A bulk donor with Rashba coupling, in a Zeeman field

In effective atomic units, H = ½p² + (σ_xp_y − σ_yp_x) − σ_z − 1/r, with Pauli matrices σ. Enclose E, the lowest level with J_z = L_z + σ_z/2 = 1/2 and even parity in z, in the 3D continuum.

Bounds, including intermediate ones, are rounded outwards (lower ones down, upper ones up). Gaps and percentages come from the printed numbers.

Without the attraction, H₀ has the lowest band ½p² − √(p_y² + p_x² + 1²). At its minimum the spin lies along the field, and the energy is E₀ = −1.

Absorbing the coupling into a matrix gauge field costs at most (1 + 1)/2, so the diamagnetic inequality gives E ≥ −0.5 − 1 − 1 = −2.5. Giving 0.265p² to the attraction puts its lowest level in this sector, n = 1, at −0.5/0.53. Then the band of H₀ − 0.265p² starts at −1²/0.94 − 0.47·1²/2 ≥ −1.2989. Together, E ≥ −2.2423. From above, the trial function e^(−λr) with nℓ, m, spin = 1s, 0, ↑ has ⟨H⟩ = 0.5λ² − λ − 1, and λ = 1 gives E ≤ −1.5.

To prove E ≥ ε, show that H − ε has no negative eigenvalue. For a share t of the kinetic energy, write H − ε = [t(p² + λ²)/2 − 1/r] + W. The bracket is diagonal in the Sturmians, which are Coulomb functions with the common exponent λ and ⟨1/r⟩ = 1. Its entries are tλn − 1, with n = radial nodes + ℓ + 1, so only the first few are negative. If W ≥ 0, then W ≥ WP(PWP)⁻¹PW for any projector P (Aronszajn), and with P on a few Sturmians that leaves a finite matrix. For one function φ, with w = ⟨s, Wφ⟩ on each Sturmian s, the determinant changes sign, so that one negative eigenvalue is lifted, if ⟨φ, Wφ⟩ + Σw²/(tλn − 1) < 0. Sturmians left out of a table have w = 0.

Take t = 0.47, λ = 1.8 and ε = −1.97. Then the band of H₀ − 0.235p² starts at −1²/1.06 − 0.53·1²/2 ≥ −1.20840. That is at least ε + tλ²/2 = −1.2086, so W ≥ 0. For the single Sturmian φ with nℓ, m, spin = 1s, 0, ↑,
  Wφ = [0.954/r + 0.35 + (σ_xp_y − σ_yp_x) − σ_z]φ.
The table has each operator's element between s and φ at λ = 1. By scaling, w is their sum with the weights 0.35/1.8 ≈ 0.19444, 1 and −1/1.8 ≈ −0.55556, plus 0.954 for s = φ.
s (nℓ, m, spin) | overlap | σ_xp_y − σ_yp_x | σ_z | w | tλn − 1 | w²/(tλn − 1)
1s, 0, ↑ | 1 | 0 | 1 | 0.5929 | −0.154 | −2.283
2s, 0, ↑ | −√2/2 | 0 | −√2/2 | 0.2554 | 0.692 | 0.09426
2p, 1, ↓ | 0 | −1 | 0 | −1.000 | 0.692 | 1.445
The last column and ⟨φ, Wφ⟩ = 0.5929 add up to −0.15 < 0. That lifts the bracket's only negative entry, so E ≥ −1.97.

A mixture φ = Σ c·s does better, at t = 0.54, λ = 1.3 and ε = −1.805. Then the band of H₀ − 0.27p² starts at −1²/0.92 − 0.46·1²/2 ≥ −1.31696. That covers ε + tλ²/2 = −1.3487. With ⟨X⟩ for ⟨s, Xφ⟩ at λ = 1.3,
  w = ⟨s, Wφ⟩ = 0.598·n·c + 0.96⟨1⟩ + ⟨σ_xp_y − σ_yp_x⟩ − ⟨σ_z⟩.
s (nℓ, m, spin) | c | ⟨1⟩ | ⟨σ_xp_y − σ_yp_x⟩ | ⟨σ_z⟩ | w | tλn − 1 | w²/(tλn − 1)
1s, 0, ↑ | 20 | 15.38 | −5.000 | 15.38 | 6.345 | −0.298 | −135.1
2s, 0, ↑ | 0 | −9.936 | −1.414 | −9.936 | −1.017 | 0.404 | 2.560
2p, 1, ↓ | 5 | 6.9231 | −21.394 | −6.9231 | −1.845 | 0.404 | 8.426
3s, 0, ↑ | −1 | −2.308 | 2.887 | −2.308 | 1.185 | 1.106 | 1.270
3p, 1, ↓ | 1 | −1.5385 | 0 | 1.5385 | −1.221 | 1.106 | 1.348
3d, 0, ↑ | 1 | 2.308 | −4.082 | 2.308 | −2.380 | 1.106 | 5.122
4s, 0, ↑ | 0 | 1.332 | 1.000 | 1.332 | 0.9467 | 1.808 | 0.50
4p, 1, ↓ | 0 | −1.2163 | 2.0839 | 1.2163 | −0.3000 | 1.808 | 0.050
4d, 0, ↑ | 0 | −0.9421 | −1.000 | −0.9421 | −0.9623 | 1.808 | 0.51
4f, 1, ↓ | 0 | 0 | −1.897 | 0 | −1.897 | 1.808 | 1.990
Here Σ cw = 112.9 and the last column sums to −113.3. Their total is negative, so E ≥ −1.805.

Now P takes all Sturmians with n ≤ N. The upper bound is Rayleigh–Ritz's in the same shells, with its own λ, and both are checked in interval arithmetic.
N | functions | λ | t | lower | upper | gap/binding | seconds, given λ
1 | 1 | 1.8 | 0.47 | −1.97 | −1.50 | 0.59 | 0.01
2 | 3 | 1.6 | 0.467 | −1.806 | −1.768 | 0.048 | 0.01
3 | 6 | 1.7 | 0.43 | −1.7976 | −1.7899 | 0.0097 | 0.009
5 | 15 | 1.7 | 0.43 | −1.794301 | −1.794207 | 1.2e-4 | 0.009
7 | 28 | 1.7 | 0.43 | −1.79426311 | −1.79426203 | 1.4e-6 | 0.01
10 | 55 | 1.7 | 0.43 | −1.79426270101 | −1.79426270030 | 8.9e-10 | 0.01
The binding energy obeys 0.79426270030 ≤ E₀ − E ≤ 0.79426270101, and relative gaps use its lower end. The earlier lower bounds fall short of the best upper one by 89% (diamagnetic inequality), 56% (shared kinetic energy), 22% (one-function projection) and 1.4% (mixture).

Perturbation theory from −1/2 adds −1 at first order, and −1 (ℓ = 1) at second order. Its total, −2.500, is below the best lower bound by 89% of the binding energy.

Keeping only the lowest angular momenta, at N = 5 and the same λ, with t searched afresh:
max ℓ | its weight in ψ at N = 10 (uncertified) | lower | upper
0 | 0.8730 | −1.97 | −1.49
1 | 0.1058 | −1.805 | −1.771
2 | 0.0196 | −1.7974 | −1.7905
3 | 0.0013 | −1.79441 | −1.79391

The best Ritz function's moments (uncertified), with the first trial's in brackets, are ⟨1/r⟩ ≈ 1.30 (1.00), ⟨r⟩ ≈ 1.10 (1.50), ⟨σ_xp_y − σ_yp_x⟩ ≈ −0.718 (0) and ⟨σ_z⟩ ≈ 0.786 (1.00).

Other levels, bounded the same way:
sector | level | lower | upper | level − E ≥ | ≤
J_z = −1/2, even in z | 1 | −1.41122 | −1.41118 | 0.38304 | 0.38309
J_z = 3/2, even in z | 1 | −1.31462 | −1.31460 | 0.47964 | 0.47967
J_z = −3/2, even in z | 1 | −1.21170 | −1.21169 | 0.58256 | 0.58258

Varying a factor on the coupling:
factor | E₀ | binding at least | at most
0.3 | −1 | 0.52089 | 0.52090
0.7 | −1 | 0.62730 | 0.62731
1 | −1 | 0.79426 | 0.79427
1.4 | −1513/1225 | 0.94710 | 0.94720